A particle in a wavy disc with the harmonic 1

A hard wall follows (1.5ρ cos t, ρ sin t), with ρ = 1 + 0.4 cos t. Bound the lowest eigenvalue λ of the continuum −∇² inside.

Bounds, including those on the sums u and v, are rounded outwards (lower ones down, upper ones up). Percentages come from the printed bounds.

The area is 1.62π, so Faber–Krahn gives λ ≥ 3.569. In polar coordinates, these two sums solve −∇²ψ = k²ψ exactly, for k = 1.92 and 1.96:

u = J₀(1.92r) + 0.93 J₁(1.92r) cos θ + 0.75 J₂(1.92r) cos 2θ + 0.49 J₃(1.92r) cos 3θ
v = J₀(1.96r) + 0.95 J₁(1.96r) cos θ + 0.75 J₂(1.96r) cos 2θ + 0.46 J₃(1.96r) cos 3θ

Along the part of the wall that symmetry doesn't repeat, with each term rounded to three decimals and left out if that gives zero:

t | r, θ | u on the wall | v on the wall
0° | 2.100, 0.0° | −0.395 − 0.073 + 0.267 + 0.211 = 0.010 | −0.387 − 0.104 + 0.250 + 0.199 = −0.042
15° | 2.040, 10.1° | −0.401 − 0.031 + 0.270 + 0.180 = 0.018 | −0.397 − 0.062 + 0.256 + 0.171 = −0.032
30° | 1.874, 21.1° | −0.392 + 0.083 + 0.248 + 0.088 = 0.027 | −0.398 + 0.058 + 0.241 + 0.084 = −0.015
45° | 1.635, 33.7° | −0.304 + 0.221 + 0.140 − 0.031 = 0.026 | −0.322 + 0.205 + 0.139 − 0.030 = −0.008
60° | 1.375, 49.1° | −0.115 + 0.280 − 0.050 − 0.100 = 0.015 | −0.140 + 0.276 − 0.050 − 0.098 = −0.012
75° | 1.149, 68.1° | 0.107 + 0.193 − 0.214 − 0.073 = 0.013 | 0.082 + 0.194 − 0.219 − 0.072 = −0.015
90° | 1.000, 90.0° | 0.270 − 0.251 = 0.019 | 0.247 − 0.258 = −0.011
105° | 0.933, 111.9° | 0.345 − 0.202 − 0.165 + 0.044 = 0.022 | 0.323 − 0.206 − 0.170 + 0.043 = −0.010
120° | 0.917, 130.9° | 0.363 − 0.353 − 0.032 + 0.038 = 0.016 | 0.342 − 0.362 − 0.033 + 0.038 = −0.015
135° | 0.914, 146.3° | 0.366 − 0.449 + 0.085 + 0.009 = 0.011 | 0.345 − 0.460 + 0.088 + 0.009 = −0.018
150° | 0.910, 158.9° | 0.371 − 0.503 + 0.163 − 0.020 = 0.011 | 0.350 − 0.515 + 0.168 − 0.020 = −0.017
165° | 0.903, 169.9° | 0.378 − 0.531 + 0.204 − 0.038 = 0.013 | 0.357 − 0.543 + 0.210 − 0.038 = −0.014
180° | 0.900, 180.0° | 0.382 − 0.539 + 0.216 − 0.044 = 0.015 | 0.361 − 0.552 + 0.223 − 0.043 = −0.011

A fine grid with a bound on the second derivative proves u ≥ 0.0097 and v ≤ −0.0074 on the whole wall. As v(0) = 1, a nodal domain of v lies inside, so λ ≤ 1.96² = 3.8416. If u were negative somewhere inside, that nodal domain would have the level 1.92², and so by Faber–Krahn an area of at least 1.568π. For r ≤ 0.25, |Jₘ(x)| ≤ (x/2)ᵐ/m! gives u ≥ J₀(0.48) − 0.246 > 0. The remaining area 1.5575π is too small. So u is positive, and by Barta λ ≥ 1.92² = 3.6864. Linear programs for the coefficients, which must leave a margin for the gaps in the grid, give:

highest order | lower | upper | gap/upper | time
0 | 1.31 | none found | – | 0.1 s
1 | 2.26 | 5.79 | 61% | 0.3 s
2 | 3.35 | 4.24 | 21% | 0.4 s
4 | 3.756 | 3.789 | 0.87% | 0.5 s
7 | 3.7691 | 3.7743 | 0.14% | 0.7 s
11 | 3.7707 | 3.7726 | 0.050% | 1.1 s
17 | 3.7707 | 3.7726 | 0.050% | 1.4 s

The best lower bound, 3.7707, beats Faber–Krahn by 5.7%.